Grand potential of free fermions on the PtS net at T = 1/2

The infinite PtS net has sites A, B, C and D in each cell (r₁,r₂,r₃). The bonds are A–B, A–B(−1,0,0), A–D(0,0,−1), A–D(−1,0,−1), B–C, B–C(0,−1,0), C–D, C–D(0,1,0) and their translates, where a bare letter means cell 0. Spinless fermions hop with the one-particle matrix h, whose elements are −1 on every bond, at zero chemical potential. With Boltzmann's constant 1, bound W = −T ln 2 − Ω, where Ω is the grand potential per site.

Bounds are rounded outwards (lower ones down, upper ones up), and the gaps between them come from the printed numbers.

Over h's eigenvalues ε, Ω = ⟨ε⟩/2 − T⟨ln 2cosh(ε/2T)⟩. So W is the mean of g(x) = (1/2) ln cosh(√x) over the spectrum of x = h². As a sum of T ln(1 + x/ν²) over Matsubara frequencies ν, g has derivatives of alternating sign. The largest absolute row sum of h is 4, so x ≤ 16.

Summing the squares in a row of hᵏ gives the diagonal of h²ᵏ.
h²: 4×1² = 4; h⁴: 4² + 2×2² + 8×1² = 32; h⁶: 4×8² + 8×2² + 16×1² = 304; h⁸: 32² + 2×20² + 8×12² + 6×4² + 28×2² + 8×1² = 3192.

For k = 0, 1, …, the moments mₖ = ⟨xᵏ⟩ begin 1, 4, 32, 304, 3192, 36064, 431264, 5391040. The means of (16 − x)xᵏ begin 12, 32, 208, 1672, 15008, 145760.

A Gauss, Radau or Lobatto rule replaces the spectrum by a few weighted nodes with the same moments up to order K, fixing none, one or both ends of x's range as nodes. The others are the roots of a polynomial that is orthogonal under the weight which vanishes at those ends. The rule integrates a Hermite interpolant of g, whose remainder has one sign, so rules with a node at 0 give lower bounds and the others upper bounds.
K = 1: Lobatto gives (3/4) g(0) + (1/4) g(16), so W ≥ 0.413.
   Gauss gives g(4), so W ≤ 0.663.
K = 2: Radau gives (1/2) g(0) + (1/2) g(8), so W ≥ 0.534.
   Radau gives (9/10) g(8/3) + (1/10) g(16) ≈ 0.4398 + 0.1654, so W ≤ 0.606.
K = 3: Lobatto gives (23/52) g(0) + (128/247) g(13/2) + (3/76) g(16) ≈ 0 + 0.4826 + 0.0653, so W ≥ 0.547.
   Gauss, from the roots of x² − 11x + 12, gives 0.6756 g((11 − √73)/2) + 0.32444 g((11 + √73)/2) ≈ 0.1751 + 0.3950, so W ≤ 0.571.
K = 4: Radau, from the roots of 6x² − 95x + 304, gives (29/76) g(0) + 0.43848 g((95 − √1729)/12) + 0.179946 g((95 + √1729)/12) ≈ 0 + 0.31380 + 0.24128, so W ≥ 0.5550.
   Radau, from the roots of 46x² − 419x + 320, gives 0.59705 g(0.84146) + 0.381432 g(8.267) + (29/1348) g(16) ≈ 0.1111 + 0.4168 + 0.0356, so W ≤ 0.5635.
K = 5: Lobatto, from the roots of 32x² − 414x + 1019, gives 0.3456820 g(0) + 0.3774634 g(3.306318) + 0.2634220 g(9.631182) + 0.01343255 g(16) ≈ 0 + 0.2173 + 0.3177 + 0.0222, so W ≥ 0.5572.
   Gauss, from the roots of 58x³ − 1150x² + 5487x − 2780, gives 0.52912 g(0.57362) + 0.37396 g(6.6071) + 0.096916 g(12.647) ≈ 0.0696 + 0.3521 + 0.1388, so W ≤ 0.5605.
K = 6: Radau, from the roots of 695x³ − 16484x² + 108560x − 170306, gives 0.30694 g(0) + 0.32428 g(2.2855) + 0.30992 g(7.9558) + 0.058859 g(13.477) ≈ 0 + 0.1404 + 0.3302 + 0.0877, so W ≥ 0.5583.
   Radau, from the roots of 7045x³ − 118956x² + 477664x − 193470, gives 0.4925 g(0.4553) + 0.33581 g(5.5385) + 0.1628 g(10.89) + 0.008932 g(16) ≈ 0.0523 + 0.2803 + 0.2123 + 0.0148, so W ≤ 0.5597.

Gaps are relative to the last row's midpoint, W ≈ 0.559, and some odd K are skipped.
K | W ≥ | W ≤ | gap/W
6 | 0.5583 | 0.5597 | 0.25%
7 | 0.55861 | 0.55914 | 0.095%
8 | 0.55877 | 0.55900 | 0.041%
10 | 0.558857 | 0.558897 | 0.0072%
12 | 0.5588722 | 0.5588794 | 0.0013%
14 | 0.5588750 | 0.5588764 | 0.00025%
These rules and 14 exact moments took 0.4 s. The high-temperature series begins 1 − 4/3 + 152/45 − 323/30 ≈ −7.722, with growing terms. At K = 8, knowing only x ≤ 32 gives W ≤ 0.55908, and having no ceiling W ≤ 0.55914, which multiply the gap by 1.3 and 1.6.

Now reverse the hopping's sign on the C–D(0,1,0) bonds.
At A, h²: 4×1² = 4; h⁴: 4² + 2×2² + 8×1² = 32; h⁶: 4×8² + 4×2² + 16×1² = 288.
At B and D, h²: 4×1² = 4; h⁴: 4² + 2² + 8×1² = 28; h⁶: 2×8² + 2×6² + 4×2² + 16×1² = 232.
At C, h²: 4×1² = 4; h⁴: 4² + 8×1² = 24; h⁶: 4×6² + 4×2² + 16×1² = 176.
The moments become 1, 4, 28, 232, 2088, 19744, …, first differing at m₂. With the same K for both models, it takes K = 3 to prove that this lowers Ω, by W ≥ 0.5704 against the old bound to more digits, W ≤ 0.5702.